Glauber dynamics of the Ising model with mixed couplings in a field on the breathing kagome lattice

Every site of the breathing kagome lattice (each site has 2 up-triangle bonds and 2 down-triangle bonds) has a spin + or −. A configuration's weight has a factor 5/2 per up-triangle bond with equal spins, 9/10 per down-triangle bond with equal spins and 5 per +. At rate 1 each site is redrawn given the rest. Bound the generator's least nonzero decay rate Δ, for all large periodic systems whose sides are multiples of 6 cells.

All bounds and ranges are rounded outwards (lower limits down, upper ones up). The percentage width comes from the printed bounds.

Dobrushin's bound. A one-site difference between two coupled copies heals at rate 1. It spreads to a neighbour no faster than its influence, the total variation by which it changes that neighbour's law. So Δ ≥ 1 − Σ influence. Throughout, outside neighbours are treated as independent, even if shared or adjacent, which only adds cases. A site's law, as one neighbour (the partner) changes, with one row for each value of its odds:
other neighbours | odds +:− without the partner | P(+) if the partner is +, − | influence (decimals rounded up)
up-triangle bond:
up-triangle +, down-triangle ++ | 81:8 | 405/421, 81/101 | 0.1601
up-triangle +, down-triangle +− | 25:2 | 125/129, 5/6 | 35/258
up-triangle +, down-triangle −− | 1250:81 | 3125/3206, 500/581 | 0.1142
up-triangle −, down-triangle ++ | 81:50 | 81/101, 81/206 | 0.4088
up-triangle −, down-triangle +− | 2:1 | 5/6, 4/9 | 7/18
up-triangle −, down-triangle −− | 200:81 | 500/581, 80/161 | 0.3637
down-triangle bond:
up-triangle ++, down-triangle + | 225:8 | 405/421, 125/129 | 380/54309
up-triangle ++, down-triangle − | 625:18 | 125/129, 3125/3206 | 0.0058
up-triangle +−, down-triangle + | 9:2 | 81/101, 5/6 | 19/606
up-triangle +−, down-triangle − | 50:9 | 5/6, 500/581 | 95/3486
up-triangle −−, down-triangle + | 18:25 | 81/206, 4/9 | 95/1854
up-triangle −−, down-triangle − | 8:9 | 4/9, 80/161 | 76/1449
With the largest influences rounded up, 1 − (2·0.4088 + 2·76/1449) gives Δ ≥ 0.0775.

Pairs. Minus the generator is a sum H of projectors hₓ = 1 − (conditional average over site x), which commute unless adjacent, so H² ≥ H + Σ{h,h′} over bonds. Also {h,h′} ≥ −c(h + h′), with c the two sites' maximal correlation given the rest. The largest distinct values:
bond | their odds without each other | joint weights | c²
up-triangle | 81:50, 81:50 | [[6561,1620], [1620,2500]] | 0.1671
down-triangle | 8:9, 8:9 | [[64,80], [80,81]] | 1216²/(144·161·144·161) = 5776/2099601
So the largest c on each bond equals the largest influence, and this gains nothing on Dobrushin.

The coefficient of h may depend on the other sites, which h leaves alone. An exact check shows {h,h′} + ah + a′h′ ≥ 0 with these a, listed by the site's odds without its partner, for partner +, −:
down-triangle bond: 225:8 → 0.01, 0.03; 625:18 → 0.01, 0.03; 9:2 → 0.03, 0.08; 50:9 → 0.02, 0.08; 18:25 → 0.02, 0.08; 8:9 → 0.03, 0.09
up-triangle bond: 81:8 → 0.3, 0.03; 1250:81 → 0.28, −0.02; 81:50 → 0.53, 0.28; 200:81 → 0.48, 0.22; 25:2 → 0.29, 0; 2:1 → 0.5, 0.26
Over its bonds, a site's a add up, for example, to 2·0.01 + 2·0.3 = 0.62 amid up-triangle ++, down-triangle ++; 0.03 + 0.01 + 2·0.29 = 0.62 amid up-triangle ++, down-triangle +−; 2·0.03 + 0.03 + 0.53 = 0.62 amid up-triangle +−, down-triangle ++; 0.08 + 0.02 + 0 + 0.5 = 0.6 amid up-triangle +−, down-triangle +−; 2·0.08 − 0.02 + 0.48 = 0.62 amid up-triangle +−, down-triangle −−; 2·0.02 + 2·0.28 = 0.6 amid up-triangle −−, down-triangle ++; 0.08 + 0.03 + 2·0.26 = 0.63 amid up-triangle −−, down-triangle +−. The largest possible sum is 0.63, so Δ ≥ 0.37.

Clusters. A semidefinite program shares the products in H² among the bonds and the connected sets of k sites, so that each set's Σb{h,h′} + Σah is ≥ 0 for every boundary. Then Δ ≥ 1 − Σa, summed over the sets that contain a site.
k | shapes | boundary cases | Δ ≥ (each a constant) | Δ ≥ (each a depends on the neighbours) | unknowns in the latter | seconds
2 | 2 | 42 | 0.0775 | 0.402 | 24 | 0.04
3 | 3 | 206 | 0.477 | 0.518 | 87 | 0.4
4 | 4 | 786 | 0.495 | 0.520 | 168 | 9
Without the positive products of non-neighbours, k = 4 gives 0.518.

Upper bound. Δ ≤ ⟨H²⟩/⟨H⟩ for any test function. Take Σεₓuₓ, with u = 1, −1 on +, − and ε having phases in multiples of π/3 whose differences have mean cosine 1 on up-triangle bonds and −1/2 on down-triangle bonds (averaging over the pattern's symmetric images gives every such bond that mean). With dₓ = hₓuₓ, the ratio is 1 + 2Σ_bonds Re(ε*ε′)⟨dd′⟩/Σ_sites |ε|²⟨d²⟩. Each average lies between its extremes over all boundary conditions of a surrounding patch:
patch | ⟨d²⟩ | ⟨dd′⟩ up-triangle | ⟨dd′⟩ down-triangle | Δ ≤
7 sites (0.02 s) | 0.152 to 0.203 | −0.0436 to −0.0266 | 0.00129 to 0.00199 | 0.732
10 sites (0.02 s) | 0.164 to 0.202 | −0.0434 to −0.0297 | 0.00133 to 0.00198 | 0.700
14 sites (0.04 s) | 0.188 to 0.201 | −0.0432 to −0.035 | 0.00155 to 0.00197 | 0.645
20 sites (0.8 s) | 0.194 to 0.201 | −0.0429 to −0.041 | 0.00178 to 0.00195 | 0.584
Per cell, the last is 1 + (−6·0.041 − 3·0.00178)/(3·0.201). So 0.520 ≤ Δ ≤ 0.584, a width of 11% of the upper bound.